Quantum Max Cut on a graph with 7 vertices and 14 edges

On 7 qubits, hᵢⱼ = (1 − SWAPᵢⱼ)/2 projects on a singlet. Bound the top eigenvalue λ of Σ hᵢⱼ over the 14 edges 1–2, 1–4, 1–7, 2–3, 2–4, 2–5, 3–4, 3–6, 4–5, 4–6, 4–7, 5–6, 5–7, 6–7.

Bounds are rounded outwards (lower ones down, upper ones up). Percentages come from the printed bounds, and the share of λ that the matching achieves is rounded down.

Any state's score bounds λ from below. A maximum cut, {1,3,5,7} | {2,4,6}, misses 1–7, 2–4, 4–6, 5–7, and scores 10/2 as a product state. Singlets on the matching 1–7, 2–5, 3–6 leave 1/4 on the other edges, and score 3 + 11/4 = 5.75.

From above, a star of d edges has Σh ≤ (d+1)/2, so the positive parts of 2⟨h⟩ − 1 form a fractional matching. Its dual, yᵢ + yⱼ ≥ 1 with y = 1/2 on every vertex, gives λ ≤ (14 + 3.5)/2 = 8.75.

Squares of Hermitian operators are nonnegative, and expand by h² = h and {hᵢⱼ, hᵢₖ} = (hᵢⱼ + hᵢₖ − hⱼₖ)/2. Images are under (1 3)(6 7).
  (2 − (h₁₂ + h₁₄ + h₁₇))² = 4 − 2(h₁₂ + h₁₄ + h₁₇) − 0.5(h₂₄ + h₂₇ + h₄₇), weight 63, 2 images
  (7 − 3(h₁₂ + h₂₃) − 4(h₂₄ + h₂₅))² = 49 − 16.5(h₁₂ + h₂₃) − 20(h₂₄ + h₂₅) − 4.5h₁₃ − 6(h₁₄ + h₁₅ + h₃₄ + h₃₅) − 8h₄₅, weight 11
  (5 − 2(h₂₅ + h₅₆ + h₅₇) − 3h₄₅)² = 25 − 9(h₂₅ + h₅₆ + h₅₇) − 12h₄₅ − 3(h₂₄ + h₄₆ + h₄₇) − 2(h₂₆ + h₂₇ + h₆₇), weight 10
  (9 − 4h₁₇ − 5(h₄₇ + h₅₇ + h₆₇))² = 81 − 26h₁₇ − 30(h₄₇ + h₅₇ + h₆₇) − 10(h₁₄ + h₁₅ + h₁₆) − 12.5(h₄₅ + h₄₆ + h₅₆), weight 4, 2 images
  (3 − 2(h₁₄ + h₁₇ + h₄₇))² = 9 − 6(h₁₄ + h₁₇ + h₄₇), weight 13, 2 images
  (3 − 2(h₅₆ + h₅₇ + h₆₇))² = 9 − 6(h₅₆ + h₅₇ + h₆₇), weight 8
The weighted sum is ≥ 0, with constant 2×63×4 + 11×49 + 10×25 + 2×4×81 + 2×13×9 + 8×9 = 2247. Dropping non-edges, each coefficient of −h should reach 308:
  1–2, 2–3: 63×2 + 11×16.5 = 307.5, short by 0.5 each
  1–4, 3–4: 63×2 + 11×6 + 4×10 + 13×6 = 310
  1–7, 3–6: 63×2 + 4×26 + 13×6 = 308
  2–4: 2×63×0.5 + 11×20 + 10×3 = 313
  2–5: 11×20 + 10×9 = 310
  4–5: 11×8 + 10×12 + 2×4×12.5 = 308
  4–6, 4–7: 63×0.5 + 10×3 + 4×12.5 + 4×30 + 13×6 = 309.5
  5–6, 5–7: 10×9 + 4×12.5 + 4×30 + 8×6 = 308
  6–7: 10×2 + 2×4×30 + 8×6 = 308
Since h ≤ 1, λ ≤ (2247 + 1)/308 < 7.2988.

Diagonalization certifies 6.61127 ≤ λ ≤ 6.61128. Measured from the lower end, the stars are 32% off and these squares 10%. At level k of a hierarchy, a semidefinite program finds the best sum of squares of degree-k polynomials in Paulis or swaps:
  Pauli level 1 (13 moments): λ ≤ 8.6491, 31% off
  swap level 1 (70 moments): λ ≤ 6.8824, 4.1% off
  Pauli level 2 (70 moments): λ ≤ 6.8504, 3.6% off
  swap level 2 (127 moments, 0.6 s): λ ≤ 6.61128, <0.001% off

Uncertified ⟨h⟩ at swap level 1 (in brackets, the top eigenstate), for one edge of each symmetry class: 0.62 (0.63) on 1–2, 0.51 (0.65) on 1–4, 0.64 (0.36) on 1–7, 0.14 (0.01) on 2–4, 0.66 (0.71) on 2–5, 0.55 (0.64) on 4–5, 0.30 (0.28) on 4–6, 0.45 (0.24) on 5–6, 0.50 (0.94) on 6–7. The relaxation puts 7.808 on the 21 pairs within {1…7}, where a total spin ≥ 1/2 allows (7 − 1)(7 + 3)/8 = 7.5. That constraint alone gives 6.6942, closing 69% of the gap.

Total spin 7/2 scores 0. For each lower total spin S, the top eigenvalue, and its bound from swap level 1 with ⟨hS²⟩ = S(S+1)⟨h⟩ imposed:
  S = 5/2, irrep [6,1], dimension 7 − 1 = 6: 3.5; bound 3.501
  S = 3/2, irrep [5,2], dimension 21 − 7 = 14: 5.5; bound 5.501
  S = 1/2, irrep [4,3], dimension 35 − 21 = 14: x/2 ≈ 6.611, where x⁴ − 42x³ + 653x² − 4452x + 11226 = 0; bound 6.670
Only S = 1/2 has a bound reaching λ.

By the printed squares alone, the matching achieves 5.75/7.2988 ≥ 78.7% of λ.